Blume–Capel model on the breathing pyrochlore lattice, with J₁, J₂, J₃, J₄′, h and D

The infinite breathing pyrochlore lattice has sites (0,0,0), (2,2,0), (2,0,2), (0,2,2), repeated with periods (5,5,0), (5,0,5) and (0,5,5), with metric R² = x² + y² + z². Each site has a spin S = 0 or ±1, and H = Σ J SᵢSⱼ + Σ D Sᵢ² − Σ h Sᵢ, counting each pair once, with couplings labelled by symmetry class.

class | R² | example | pairs per site
1 | 8 | (0,0,0) to (2,2,0) | 3/2
2 | 18 | (−3,−3,0) to (0,0,0) | 3/2
3 | 38 | (0,0,0) to (5,−3,2) | 6
4′ | 50 | (0,0,0) to (5,5,0) | 3

Bound the ground-state energy per site, E₀, for (J₁, J₂, J₃, J₄′, h, D) = (10, −4, −1, 2, 2, 8), (3, −1, 1, 1, 18, 3), (10, 1, −2, −1, 14, 1) and (20, 14, 14, 7, 118, 13).

With spatial averages M = ⟨S⟩, Q = ⟨S²⟩ and C = ⟨SᵢSⱼ⟩, the energy per site is E = (3/2)J₁C₁ + (3/2)J₂C₂ + 6J₃C₃ + 3J₄′C₄′ − hM + DQ. An inequality that holds in every state of a small cluster can be averaged over all the cluster's symmetry images. That makes it a linear constraint on these moments in any configuration, periodic or not. Below, a, b, c, … are the values on a cluster's sites, in order, and brackets give the classes of their pairs. Each step adds a constraint that the last optimum violates, and minimizes E again. The steps were picked from a wider search, with the final certificate known.

For (10, −4, −1, 2, 2, 8), E = −2M + 8Q + 15C₁ − 6C₂ − 6C₃ + 6C₄′. Term by term, E ≥ −35 at the moments (M, Q, C₁, C₂, C₃, C₄′) = (1, 0, −1, 1, 1, −1).
On the site a (0,0,0), the integer N = a has ⟨N⟩ = M and ⟨N²⟩ = Q, so N(N−1) ≥ 0 gives L₁ = −M + Q ≥ 0. It was −1 at the last optimum; now linear programming gives E ≥ −33 at (0, 0, −1, 1, 1, −1).
On (0,0,0), (2,2,0) [in class 1], (a+b)(a+b+1) ≥ 0 gives L₂ = M + Q + C₁ ≥ 0. It was −1; now E ≥ −30 at (1/2, 1/2, −1, 1, 1, −1).
On the sites of L₂, (a+b)(a+b−1) ≥ 0 gives L₃ = −M + Q + C₁ ≥ 0. It was −1; now E ≥ −25 at (0, 1, −1, 1, 1, −1).
On the triangle a (5,2,−3), b (0,0,0), c (5,5,0) [ac in class 2; ab in 3; bc in 4′], −ab − ac + bc ≥ −1 in all 3³ states, so L₄ = 1 − C₂ − C₃ + C₄′ ≥ 0. It was −2; now E ≥ −13 at (0, 1, −1, 1, 1, 1).
On the regular tetrahedron a (0,0,0), b (2,2,0), c (2,0,2), d (0,2,2) [all pairs in class 1], N = a+b+c+d has ⟨N⟩ = 4M and ⟨N²⟩ = 4Q + 12C₁, so N(N−1) ≥ 0 gives L₅ = −M + Q + 3C₁ ≥ 0. It was −2; now E ≥ −6 at (0, 0, 0, 1, 1, 1).
On a (5,2,−3), b (0,0,0), c (5,5,0), d (0,2,2) [bd in 1; ac in 2; ab, cd in 3; ad, bc in 4′], N = 2a−b−2c+d has ⟨N⟩ = 0 and ⟨N²⟩ = 10Q − 2C₁ − 8C₂ − 8C₃ + 8C₄′, so N(N−1) ≥ 0 gives L₆ = 5Q − C₁ − 4C₂ − 4C₃ + 4C₄′ ≥ 0. It was −4; now E ≥ −54/11 at (−4/11, 8/11, −4/11, 1, 1, 1).
On the sites of L₅, N = a+b+c+d has ⟨N⟩ = 4M and ⟨N²⟩ = 4Q + 12C₁, so N(N+1) ≥ 0 gives L₇ = M + Q + 3C₁ ≥ 0. It was −8/11; now E ≥ −15/4 at (0, 3/4, −1/4, 1, 1, 1).
The certificate is E + 15/4 = (15/4)L₄ + (115/32)L₅ + (9/16)L₆ + (51/32)L₇, in which no term is negative. From above, a search of periodic cells suggests S = 0 at (0,0,0), (−8,2,0), (2,2,0), (0,−8,2), (−8,0,2), (2,0,2), (0,2,2), (0,0,10); S = −1 at (0,−3,−3), (−3,0,−3), (5,2,−3), (2,5,−3), (−3,−3,0), (5,5,0), (5,−3,2), (−3,5,2), (2,−3,5), (5,0,5), (−3,2,5), (0,5,5); otherwise S = +1, with periods (10,10,0), (10,0,10), (0,10,10) (32-site cell). Per cell SᵢSⱼ sums to −12 over 48, 24 over 48, 0 over 192 and −48 over 96 pairs, and the moments are (0, 3/4, −1/4, 1/2, 0, −1/2), so E₀ = −15/4.
Relative to the ordering energy (a uniformly random configuration’s energy minus this one’s), 16/3 + 15/4 = 109/12, the gap went 344%, 322%, 289%, 234%, 102%, 25%, 13%, 0, and dropping one constraint reopens it to 14% (L₄), 30% (L₅), 25% (L₆) or 13% (L₇). The simpler choice of S = −1 where y ≡ 0, 7 mod 10; otherwise S = +1 (8-site cell) has moments (0, 1, −1/3, 1, −1/3, −1/3), so the certificate's nonzero term is L₆ = 4/3, and it lies (9/16)·(4/3) = 3/4 above the lower bound.

For (3, −1, 1, 1, 18, 3), E = −18M + 3Q + (9/2)C₁ − (3/2)C₂ + 6C₃ + 3C₄′. With L₁ to L₇, E ≥ −51/2 at (1, 1, 0, 1, −1, −1).
On the sites of L₂, (a+b−1)(a+b−2) ≥ 0 gives L₈ = 1 − 3M + Q + C₁ ≥ 0. It was −1; now E ≥ −21 at (1, 1, 1, 1, −1, −1).
On (0,0,0), (5,−3,2) [in class 3], (a+b)(a+b−1) ≥ 0 gives L₉ = −M + Q + C₃ ≥ 0. It was −1; now E ≥ −117/8 at (5/8, 1, −1/8, 3/8, −3/8, −1).
On (0,0,0), (5,5,0) [in class 4′], (a+b)(a+b−1) ≥ 0 gives L₁₀ = −M + Q + C₄′ ≥ 0. It was −5/8; now E ≥ −219/16 at (5/8, 1, −1/8, 1, −3/8, −3/8).
On the sites of L₉, −a − b + ab ≥ −1 in all 3² states, so L₁₁ = 1 − 2M + C₃ ≥ 0. It was −5/8; now E ≥ −9 at (5/8, 1, −1/8, 3/8, 1/4, −3/8).
On the tetrahedron a (0,0,0), b (5,5,0), c (2,0,2), d (0,2,2) [ac, ad, cd in 1; bc, bd in 3; ab in 4′], N = a+b+c+d has ⟨N⟩ = 4M and ⟨N²⟩ = 4Q + 6C₁ + 4C₃ + 2C₄′, so (N−1)(N−2) ≥ 0 gives L₁₂ = 1 − 6M + 2Q + 3C₁ + 2C₃ + C₄′ ≥ 0. It was −1; now E ≥ −15/2 at (3/4, 1, 1/4, 1/4, 1/2, −1/4).
The certificate is E + 15/2 = (3/2)L₄ + (9/2)L₁₁ + (3/2)L₁₂. Take S = −1 at (0,−3,−3), (−3,0,−3), (−3,−3,0), (0,0,0); otherwise S = +1, with periods (10,0,0), (0,10,0), (0,0,10) (16-site cell). Per cell SᵢSⱼ sums to 0 over 24, 24 over 24, 0 over 96 and 0 over 48 pairs, and the moments are (1/2, 1, 0, 1, 0, 0), so E₀ = −15/2.
Relative to the ordering energy, 2 + 15/2 = 19/2, the gap went 189%, 142%, 75%, 65%, 16%, 0, and dropping one constraint reopens it to 3.6% (L₄), 47% (L₁₁) or 16% (L₁₂). The simpler choice of S = +1 where y ≡ 0, 7 mod 10; otherwise S = 0 (8-site cell) has moments (1/2, 1/2, 1/6, 1/2, 1/6, 1/6), so the certificate's nonzero terms are L₄ = 1/2 and L₁₁ = 1/6, and it lies (3/2)·(1/2) + (9/2)·(1/6) = 3/2 above the lower bound.

For (10, 1, −2, −1, 14, 1), E = −14M + Q + 15C₁ + (3/2)C₂ − 12C₃ − 3C₄′. With L₁ to L₁₂, E ≥ −209/8 at (5/8, 1, −1/8, −1, 1, 1).
On the regular tetrahedron a (0,−3,−3), b (−3,0,−3), c (−3,−3,0), d (0,0,0) [all pairs in class 2], N = a+b+c+d has ⟨N⟩ = 4M and ⟨N²⟩ = 4Q + 12C₂, so (N−1)(N−2) ≥ 0 gives L₁₃ = 1 − 6M + 2Q + 6C₂ ≥ 0. It was −27/4; now E ≥ −391/16 at (5/8, 1, −1/8, 1/8, 1, 1).
On the tetrahedron a (−3,−3,0), b (0,0,0), c (2,0,2), d (0,2,2), add these lines, whose means follow the arrows:
  a − (b + c + d) → −2M
  bc + bd + cd → 3C₁
  −ab → −C₂
  −(ac + ad) → −2C₃
Over 3⁴ states the least sum is −2, so L₁₄ = 2 − 2M + 3C₁ − C₂ − 2C₃ ≥ 0. It was −7/4; now E ≥ −281/16 at (−1/8, 1, −7/24, −5/8, 1, 1).
On a (0,−3,−3), b (−3,0,−3), c (−3,−3,0), d (2,2,0), e (2,0,2), f (0,2,2) [de, df, ef in 1; ab, ac, bc in 2; ad, ae, bd, bf, ce, cf in 3; af, be, cd in 4′], N = d+e+f−a−b−c has ⟨N⟩ = 0 and ⟨N²⟩ = 6Q + 6C₁ + 6C₂ − 12C₃ − 6C₄′, so N(N−1) ≥ 0 gives L₁₅ = Q + C₁ + C₂ − 2C₃ − C₄′ ≥ 0. It was −35/12; now E ≥ −311/24 at (7/12, 1, −5/36, 1/12, 1/6, 11/18).
On the sites of L₂, −a − b + ab ≥ −1 in all 3² states, so L₁₆ = 1 − 2M + C₁ ≥ 0. It was −11/36; now E ≥ −121/10 at (7/10, 1, 2/5, 1/5, 4/5, 0).
On (−3,−3,0), (0,0,0) [in class 2], −a − b + ab ≥ −1 in all 3² states, so L₁₇ = 1 − 2M + C₂ ≥ 0. It was −1/5; now E ≥ −12 at (1/2, 1, 0, 0, 1/2, 0).
The certificate is E + 12 = (1/6)L₁₃ + 3L₁₄ + 3L₁₅ + 3L₁₆ + (1/2)L₁₇ + (7/3)(1 − Q). Take S = −1 at (5,2,−3), (0,0,0), (−3,5,2), (2,−3,5); otherwise S = +1, with periods (10,0,0), (0,10,0), (0,0,10) (16-site cell). Per cell SᵢSⱼ sums to 0 over 24, 0 over 24, 48 over 96 and 0 over 48 pairs, which matches the optimum, so E₀ = −12.
Relative to the ordering energy, 2/3 + 12 = 38/3, the gap went 112%, 98%, 44%, 7.6%, 0.79%, 0, and dropping one constraint reopens it to 0.79% (L₁₃), 24% (L₁₄), 44% (L₁₅), 6.2% (L₁₆) or 0.79% (L₁₇). For general couplings the multipliers are (3J₁ + 3J₂ + 6J₃ + 6J₄′ − h)/6 on L₁₃, 3J₄′ − 3J₃ on L₁₄, −3J₄′ on L₁₅, (3J₁ + 18J₃ − 12J₄′)/2 on L₁₆, (2h − 6J₁ − 3J₂ − 18J₃)/2 on L₁₇ and (3J₁ + 3J₂ + 6J₃ − 3J₄′ − h − 3D)/3 on (1 − Q). Varying h alone, the proof holds for 27/2 ≤ h ≤ 15. Above 15 the structure is beaten by S = +1 everywhere, with moments (1, 1, 1, 1, 1, 1).

For (20, 14, 14, 7, 118, 13), E = −118M + 13Q + 30C₁ + 21C₂ + 84C₃ + 21C₄′. With L₁ to L₁₇, E ≥ −205/2 at (0, 1, 0, −1/2, −1, −1).
On (−5,2,−3), (0,0,0), (−3,5,2) [all pairs in class 3], (a+b+c)(a+b+c−1) ≥ 0 gives L₁₈ = −M + Q + 2C₃ ≥ 0. It was −1; now E ≥ −141/2 at (0, 1, −1/3, −1/2, −1/2, −1).
On a (5,2,−3), b (0,0,0), c (5,5,0), d (2,0,2), e (0,2,2), add:
  −2(a + b + c + d + e) → −10M
  bd + be + de → 3C₁
  ac → C₂
  ab + ad + cd + ce → 4C₃
  ae + bc → 2C₄′
Over 3⁵ states the least sum is −4, so L₁₉ = 4 − 10M + 3C₁ + C₂ + 4C₃ + 2C₄′ ≥ 0. It was −3/2; now E ≥ −933/16 at (−3/16, 1, −13/48, −11/16, −19/32, −1).
On the sites of L₁₈, ab + ac + bc ≥ −1 in all 3³ states, so L₂₀ = 1 + 3C₃ ≥ 0. It was −25/32; now E ≥ −407/8 at (5/168, 39/56, −2/9, −31/84, −1/3, −2/3).
On the sites of L₁₅, N = a+b+c+d+e+f has ⟨N⟩ = 6M and ⟨N²⟩ = 6Q + 6C₁ + 6C₂ + 12C₃ + 6C₄′, so (N−2)(N−3) ≥ 0 gives L₂₁ = 1 − 5M + Q + C₁ + C₂ + 2C₃ + C₄′ ≥ 0. It was −95/252; now E ≥ −2347/48 at (5/16, 47/48, −2/9, −13/72, −1/3, 47/72).
On a (0,−3,−3), b (−3,0,−3), c (−3,−3,0), d (0,0,0), e (2,2,0), f (2,0,2), g (0,2,2) [de, df, dg, ef, eg, fg in 1; ab, ac, ad, bc, bd, cd in 2; ae, af, be, bg, cf, cg in 3; ag, bf, ce in 4′], N = 2a+2b+2c+d+2e+2f+2g has ⟨N⟩ = 13M and ⟨N²⟩ = 25Q + 36C₁ + 36C₂ + 48C₃ + 24C₄′, so (N−4)(N−5) ≥ 0 gives L₂₂ = 20 − 117M + 25Q + 36C₁ + 36C₂ + 48C₃ + 24C₄′ ≥ 0. It was −83/12; now E ≥ −559/12 at (1/3, 1, 1/12, 1/12, −1/3, 1/6).
The certificate is E + 559/12 = (27/4)L₁₁ + (5/8)L₁₈ + (9/2)L₁₉ + (34/3)L₂₀ + 3L₂₁ + (3/8)L₂₂. Take S = −1 where z ≡ 0, 7 mod 15; otherwise S = +1 (12-site cell). Per cell SᵢSⱼ sums to 2 over 18, 2 over 18, −24 over 72 and 4 over 36 pairs, and the moments are (1/3, 1, 1/9, 1/9, −1/3, 1/9), so −559/12 ≤ E₀ ≤ −139/3. The gap, (3/8)·(2/3) = 1/4, comes from L₂₂ = 2/3. The search did not close it.
Relative to the ordering energy, 26/3 + 139/3 = 55, the gap went 102%, 44%, 22%, 8.3%, 4.7%, 0.45%, and dropping one constraint widens it to 0.67% (L₁₈), 4.5% (L₁₉), 4.6% (L₂₀), 2.0% (L₂₁) or 4.7% (L₂₂). Dropping just L₁₁ costs nothing. The simpler choice of S = −1 where x − 3y − z ≡ 2, 6, 12 mod 20; otherwise S = +1 (8-site cell) has moments (1/4, 1, −1/6, −1/6, −1/6, 1/2), so the certificate's nonzero terms are L₁₁ = 1/3, L₁₈ = 5/12, L₁₉ = 7/6, L₂₀ = 1/2, L₂₁ = 7/12 and L₂₂ = 31/4, and it lies (27/4)·(1/3) + (5/8)·(5/12) + (9/2)·(7/6) + (34/3)·(1/2) + 3·(7/12) + (3/8)·(31/4) = 217/12 above the lower bound.

The searches whose results were kept took 0.8 s.